A ladder of bounds on the lowest ¹Σ⁺ and ³Σ⁺ levels of two electrons on charges 1 and 3/4 at R = 4 bohr

Two electrons move in the continuum around fixed point charges: X(1) and X(2) are a distance R apart, where R = 4. In atomic units Ĥ = h₁ + h₂ + 1/r₁₂, with h = −∇²/2 − 1/r_X(1) − (3/4)/r_X(2). Energies omit the Coulomb energy among the centres, (3/4)/4 = 0.1875. The point group is C∞v, of whose rotations about the z axis only multiples of 45° are used to sort the states. In each of the sectors ¹Σ⁺ (totally symmetric) and ³Σ⁺, the levels are E₀ ≤ E₁ ≤ …, with each multiplet counted once. Enclose E₀.

Bounds are rounded outwards (lower ones and ρ down, upper ones up). Percentage gaps come from the printed numbers.

The simplest bound unites the centres. With the hydrogen-like g_A = −∇²/2 − 1.75/r_A, h = (4/7)g_X(1) + (3/7)g_X(2), so dropping the repulsion and filling each g's shells gives at least −3.0625 for singlets (1s²) and −1.9140625 for triplets (1s 2s). The states of h below −0.08 are counted by the eigenvalues above 1 of its Birman–Schwinger kernel. Expanding that in 1300 Sturmians, with a bound on the rest, shows that eigenvalue number 30 is at most 0.962, so there are only 29: 9×σ + 6×π + 3×δ + φ. Gaussian orbitals |i⟩ approximate those, and 3×σ + 2×π more allow for correlation. Bounds on their residuals prove h ≥ Σ eᵢ|i⟩⟨i| − 0.08(1 − P), where P projects on all 36. These are the main ones used below, with their radius about the centre of charge, their mean inverse distance from each kind of centre (which shows where they sit) and their e:

orbital | √⟨r²⟩ | ⟨1/r_X(1)⟩ | ⟨1/r_X(2)⟩ | e
1σ | 2.29 | 0.94 | 0.30 | −0.6979
2σ | 2.99 | 0.35 | 0.75 | −0.5033
3σ | 5.92 | 0.27 | 0.18 | −0.2381
4σ | 5.0 | 0.28 | 0.29 | −0.2076
5σ | 7.3 | 0.18 | 0.23 | −0.1874
6σ | 11 | 0.14 | 0.11 | −0.1219

¹Σ⁺ has 12·13/2 (σ⊗σ) + 8·9/2 (π⊗π) + 3·4/2 (δ⊗δ) + 1·2/2 (φ⊗φ) = 121 configurations. ³Σ⁺ has 12·11/2 (σ⊗σ) + 8·7/2 (π⊗π) + 3·2/2 (δ⊗δ) = 97 configurations. Without repulsion a configuration has its bare energy, the sum of its e. A state with an electron outside P is only known to lie above −0.6979 − 0.08 = −0.7779, a ceiling on every bound from these orbitals. Bazley's projection restores part of the repulsion: by Cauchy–Schwarz, 1/r₁₂ is at least the operator that is (Q r₁₂ Q)⁻¹ on a set Q of configurations and 0 elsewhere, so that replacement lowers every level.

Alone in Q, a configuration is lifted by 1/⟨r₁₂⟩, which is less than its true ⟨1/r₁₂⟩, while the others stay at their bare energies. The lowest few are:

sector | configuration | bare | ⟨r₁₂⟩ | bare + 1/⟨r₁₂⟩ | ⟨1/r₁₂⟩
¹Σ⁺ | (1σ)² | −0.6979 − 0.6979 = −1.3958 | 2.376 | −0.97 | 0.584
¹Σ⁺ | 1σ 2σ | −0.6979 − 0.5033 = −1.2012 | 3.658 | −0.93 | 0.379
¹Σ⁺ | (2σ)² | −0.5033 − 0.5033 = −1.0066 | 3.084 | −0.68 | 0.464
¹Σ⁺ | 1σ 3σ | −0.6979 − 0.2381 = −0.9360 | 5.401 | −0.75 | 0.257
¹Σ⁺ | 1σ 4σ | −0.6979 − 0.2076 = −0.9055 | 5.052 | −0.71 | 0.277
³Σ⁺ | 1σ 2σ | −0.6979 − 0.5033 = −1.2012 | 4.377 | −0.97 | 0.256
³Σ⁺ | 1σ 3σ | −0.6979 − 0.2381 = −0.9360 | 5.533 | −0.76 | 0.214
³Σ⁺ | 1σ 4σ | −0.6979 − 0.2076 = −0.9055 | 5.195 | −0.71 | 0.236
³Σ⁺ | 1σ 5σ | −0.6979 − 0.1874 = −0.8853 | 7.513 | −0.75 | 0.158
³Σ⁺ | 1σ 6σ | −0.6979 − 0.1219 = −0.8198 | 10.57 | −0.73 | 0.119

With Q made of all configurations of the lowest orbitals (16 s in all), each sector's first two levels are bounded as follows:

orbitals | size of Q in ¹Σ⁺ | E₀ ≥ | E₁ ≥ | size of Q in ³Σ⁺ | E₀ ≥ | E₁ ≥
1 | 1 | −1.2012 | −1.0066 | 0 | −1.2012 | −0.9360
2 | 3 | −1.0146 | −0.9360 | 1 | −0.9728 | −0.9360
4 | 4 | −1.0134 | −0.9360 | 1 | −0.9728 | −0.9360
5 | 7 | −1.0110 | −0.9055 | 3 | −0.9712 | −0.9055
7 | 16 | −1.0104 | −0.8572 | 10 | −0.9686 | −0.8198
13 | 22 | −1.0099 | −0.8562 | 13 | −0.9684 | −0.8198
17 | 52 | −1.0091 | −0.8555 | 39 | −0.9674 | ceiling
29 | 73 | −1.0089 | −0.8551 | 54 | −0.9673 | ceiling
31 | 94 | −1.0050 | −0.8516 | 73 | −0.9645 | ceiling
36 | 121 | −1.0026 | −0.8443 | 97 | −0.9624 | ceiling

For a normalized ψ of K symmetrized correlated Gaussians, λ = ⟨Ĥ⟩ is an upper bound and r = (Ĥ − λ)ψ is the residual. If λ < ρ ≤ E₁, then (Ĥ − E₀)(Ĥ − ρ) ≥ 0, which gives Temple's E₀ ≥ λ − ‖r‖²/(ρ − λ). Even with half its kinetic energy, h is certified to stay above −1.26. So with T the electrons' kinetic energy and any s > 0, Ĥ + c ≥ (T + s)/2 for c = 2.52 + s/2. Dividing the product by Ĥ + c discounts the residual's short wavelengths, and gives the weighted bound E₀ ≥ λ − μ(ρ + c)/(ρ − λ) for a certified μ ≥ 2⟨r|(T + s)⁻¹|r⟩. Both norms are rounded up far enough to cover the rounding of λ.

¹Σ⁺ has ρ = −0.845, s = 0.5 and c = 2.77:

K | λ | ‖r‖² | μ | Temple's bound | weighted bound | seconds
4 | −0.973 | 0.311 | 0.0429 | −3.41 | −1.619 | 0.2
8 | −0.988 | 0.219 | 0.0150 | −2.52 | −1.190 | 0.3
16 | −0.9952 | 0.119 | 0.00347 | −1.788 | −1.0397 | 0.7
32 | −0.99650 | 0.0613 | 0.000490 | −1.402 | −1.00273 | 1.6
64 | −0.996675 | 0.0217 | 4.75×10⁻⁵ | −1.140 | −0.997278 | 3.1
128 | −0.9966923 | 0.00822 | 3.00×10⁻⁶ | −1.0509 | −0.9967304 | 8.3
256 | −0.99669328 | 0.00384 | 4.21×10⁻⁷ | −1.0221 | −0.99669863 | 31

In the last row ρ − λ = 0.15169328, so the weighted bound subtracts 4.21×10⁻⁷·1.925/0.15169328 ≤ 0.00000535.

³Σ⁺ has ρ = −0.778, s = 0.5 and c = 2.77:

K | λ | ‖r‖² | μ | Temple's bound | weighted bound | seconds
4 | −0.944 | 0.303 | 0.0290 | −2.77 | −1.292 | 0.2
8 | −0.9551 | 0.206 | 0.00936 | −2.12 | −1.0604 | 0.3
16 | −0.9588 | 0.120 | 0.00210 | −1.623 | −0.9820 | 0.7
32 | −0.95970 | 0.0487 | 0.000256 | −1.228 | −0.96251 | 1.3
64 | −0.959795 | 0.0203 | 2.44×10⁻⁵ | −1.072 | −0.960063 | 3.6
128 | −0.9598041 | 0.00729 | 2.04×10⁻⁶ | −1.0000 | −0.9598265 | 9.9
256 | −0.95980474 | 0.00353 | 3.01×10⁻⁷ | −0.9793 | −0.95980804 | 36

In the last row ρ − λ = 0.18180474, so the weighted bound subtracts 3.01×10⁻⁷·1.992/0.18180474 ≤ 0.00000330.

Here are the lower bounds together. In brackets is each one's gap to the best upper bound, relative to the ionization energy (the ion's ground energy, from a separate trial function, less this level's upper bound: −0.697 + 0.996 = 0.299 for ¹Σ⁺, −0.697 + 0.959 = 0.262 for ³Σ⁺).

method | ¹Σ⁺ | ³Σ⁺
united centres | −3.063 (691%) | −1.915 (365%)
bare | −1.3958 (133%) | −1.2012 (92%)
Bazley, one configuration | −1.2012 (68%) | −0.9728 (5.0%)
Bazley, 36 orbitals | −1.0026 (2.0%) | −0.9624 (0.99%)
Temple | −1.0221 (8.5%) | −0.9793 (7.4%)
weighted | −0.99669863 (0.0018%) | −0.95980804 (0.0013%)
E₀ ∈ | [−0.99669863, −0.99669328] | [−0.95980804, −0.95980474]

³Σ⁺ − ¹Σ⁺ is in [0.03688524, 0.03689389], and the first row whose bound on ³Σ⁺ proves that order is "Bazley, one configuration". Adding 0.1875 for the centres puts ¹Σ⁺ below −0.809, at least 0.027 below separated centres with one 1s electron on a charge 1 and one 1s electron on a charge 3/4 (−1/2 − 9/32 = −0.78125). Adding 0.1875 for the centres puts ³Σ⁺ above −0.773, at least 0.008 above separated centres with one 1s electron on a charge 1 and one 1s electron on a charge 3/4. The lowest triplet is ³Σ⁺, as the same methods give at least −0.7779 in every other sector. The last trial functions have these means, which are not bounds (Σ runs over the electrons, and equivalent centres are averaged):

state | kinetic energy | r₁₂ | 1/r₁₂ | Σ1/r_X(1) | Σ1/r_X(2)
¹Σ⁺ | 0.695 | 4.33 | 0.275 | 1.271 | 0.928
³Σ⁺ | 0.817 | 4.88 | 0.227 | 1.246 | 1.011